Bounds on the charge gap of a C₁₀H₁₀ hydrocarbon with one triangle in the Hubbard model

The molecule is C₁₀H₁₀, with the SMILES C=CC=CC(=C)C=C1C=C1. Its 10 carbons, numbered in that order, have one π orbital each, and the 10 bonds are 1–2–3–4–5–6, 7–8–9–10, 5–7 and 8–10. The Hamiltonian is H = −t Σ hᵢⱼ + U Σ nᵢ↑nᵢ↓, where hᵢⱼ = Σσ (c†ᵢσ cⱼσ + h.c.) hops along a bond. Here t = 1 and U = 8, so energies are in units of t.

E(N) is the lowest energy of this finite lattice model with N π electrons and any spin. We bound Δ = E(11) + E(9) − 2E(10), the model's ionization energy less its electron affinity.

Bounds are rounded outwards (lower ones down, upper ones up). Differences and percentages come from the printed numbers.

The Hückel levels are −2.2665, −1.8552, −1.3938, −0.5388, −0.1804, 0.4749, 1, 1.1600, 1.5704 and 2.0294, so 10 free electrons close a shell below a gap of 0.6553. Atom by atom, the frontier orbitals are (0.13, 0.02, −0.13, −0.05, 0.12, 0.65, −0.58, −0.22, 0.27, 0.27) at −0.1804 and (0.54, −0.25, −0.41, 0.45, 0.20, −0.42, −0.12, −0.14, 0.10, 0.10) at 0.4749.

energy | N = 9 | N = 10 | N = 11 | second difference
free electrons | −12.2890 | −12.4694 | −11.9945 | 0.6553
least interaction energy | 0 | 0 | 8 | 8
best determinant found (upper bounds) | −3.650 | −2.225 | 4.253 | 5.053
Lanczos vector (upper bounds) | −5.086 | −3.130 | 3.346 | 4.520

The Lanczos vectors have spins 1/2, 0 and 1/2. To prove Δ > 0, lower bounds on E(9) and E(11) must add up to more than 2×(−3.130) = −6.260. For each N we minimize ⟨H⟩ over moments for which ⟨A†B⟩ is a positive semidefinite matrix and ⟨A†(Σnᵢ − N)⟩ = 0, averaging over the symmetry (9↔10), and verify the dual solution in interval arithmetic. For N = 9 and 11 every multiplet has a member with total Sᶻ = ½, so that is fixed too. Rung 0 draws A and B from 1, cᵢσ, nᵢ, nᵢ↑nᵢ↓, cᵢ↑cᵢ↓ and the spins Sᵢ, and each later rung adds a family, all together with adjoints, spin-rotated images and i ↔ j.

rung | added | most moments | seconds | E(9) ≥ | E(10) ≥ | E(11) ≥ | Δ ≥ | Δ ≤
0 | – | 505 | 0.8 | −12.289 | −12.008 | −3.770 | −9.799 | 22.276
1 | nᵢ↓cᵢ↑ on the 10 atoms | 725 | 1.2 | −6.347 | −4.249 | 1.588 | 1.501 | 6.758
2 | Sᶻᵢcⱼ↑ + S⁻ᵢcⱼ↓ on the 10 bonds | 1483 | 6.6 | −5.583 | −3.471 | 2.621 | 3.298 | 5.202
3 | Sᶻᵢcₖ↑ + S⁻ᵢcₖ↓ on the 9 pairs i, k two bonds apart | 2652 | 28 | −5.413 | −3.275 | 2.771 | 3.618 | 4.810
4 | c†ᵢσ cⱼσ′ and cᵢσ cⱼσ′ on the 10 bonds | 3607 | 55 | −5.378 | −3.270 | 2.806 | 3.688 | 4.800
5 | Sᵢ×Sⱼ on the 10 bonds | 3893 | 65 | −5.375 | −3.261 | 2.808 | 3.693 | 4.782

Rung 1 is the first to prove Δ > 0. By the last, 10 electrons are favoured over both 9 and 11 for every chemical potential between −3.130 + 5.375 = 2.245 and 2.808 + 3.130 = 5.938. From rung 1 on, the interaction provably widens the free gap of 0.6553. Rung 3 shows that the determinants' 5.053 is too high. The last brackets on the three energies are 0.289, 0.131 and 0.538 wide, which makes that on Δ 1.089 wide, or 24% of the trial states' |Δ|.

Rung 3 gives these bounds when it is told less about the sector.

rung 3 with | E(9) ≥ | E(10) ≥ | E(11) ≥ | Δ ≥ | Δ ≤
no condition on Sᶻ | −5.428 | −3.275 | 2.754 | 3.586 | 4.810
only ⟨Σnᵢ⟩ = N | −5.428 | −3.275 | 2.754 | 3.586 | 4.810

These are some of the last rung's uncertified moments, with the symmetry-averaged trial states' in brackets.

moment | N = 9 | N = 10 | N = 11
⟨n₁⟩ | 0.979 (0.999) | 1.000 (1.000) | 1.043 (1.003)
⟨n₂⟩ | 0.966 (0.998) | 1.000 (1.000) | 1.073 (1.007)
⟨n₃⟩ | 0.951 (0.992) | 1.000 (1.000) | 1.100 (1.021)
⟨n₄⟩ | 0.939 (0.985) | 1.000 (1.000) | 1.114 (1.036)
⟨n₅⟩ | 0.904 (0.945) | 1.001 (1.000) | 1.143 (1.115)
⟨n₆⟩ | 0.966 (0.983) | 1.000 (1.000) | 1.057 (1.048)
⟨n₇⟩ | 0.890 (0.903) | 1.004 (1.005) | 1.141 (1.194)
Σ⟨nᵢ↑nᵢ↓⟩ | 0.292 (0.301) | 0.367 (0.353) | 1.261 (1.266)

For other values of U rung 2 gives:

U | E(9) | E(10) | E(11) | Δ ≥ | trial Δ | Δ ≤
1 | [−10.542, −10.488] | [−10.153, −10.102] | [−9.126, −9.073] | 0.536 | 0.643 | 0.745
2 | [−9.192, −9.040] | [−8.319, −8.165] | [−6.729, −6.524] | 0.409 | 0.766 | 1.074
4 | [−7.373, −7.032] | [−5.837, −5.516] | [−3.009, −2.448] | 0.650 | 1.552 | 2.194
16 | [−4.281, −3.768] | [−1.839, −1.627] | [11.747, 12.489] | 10.720 | 11.975 | 12.399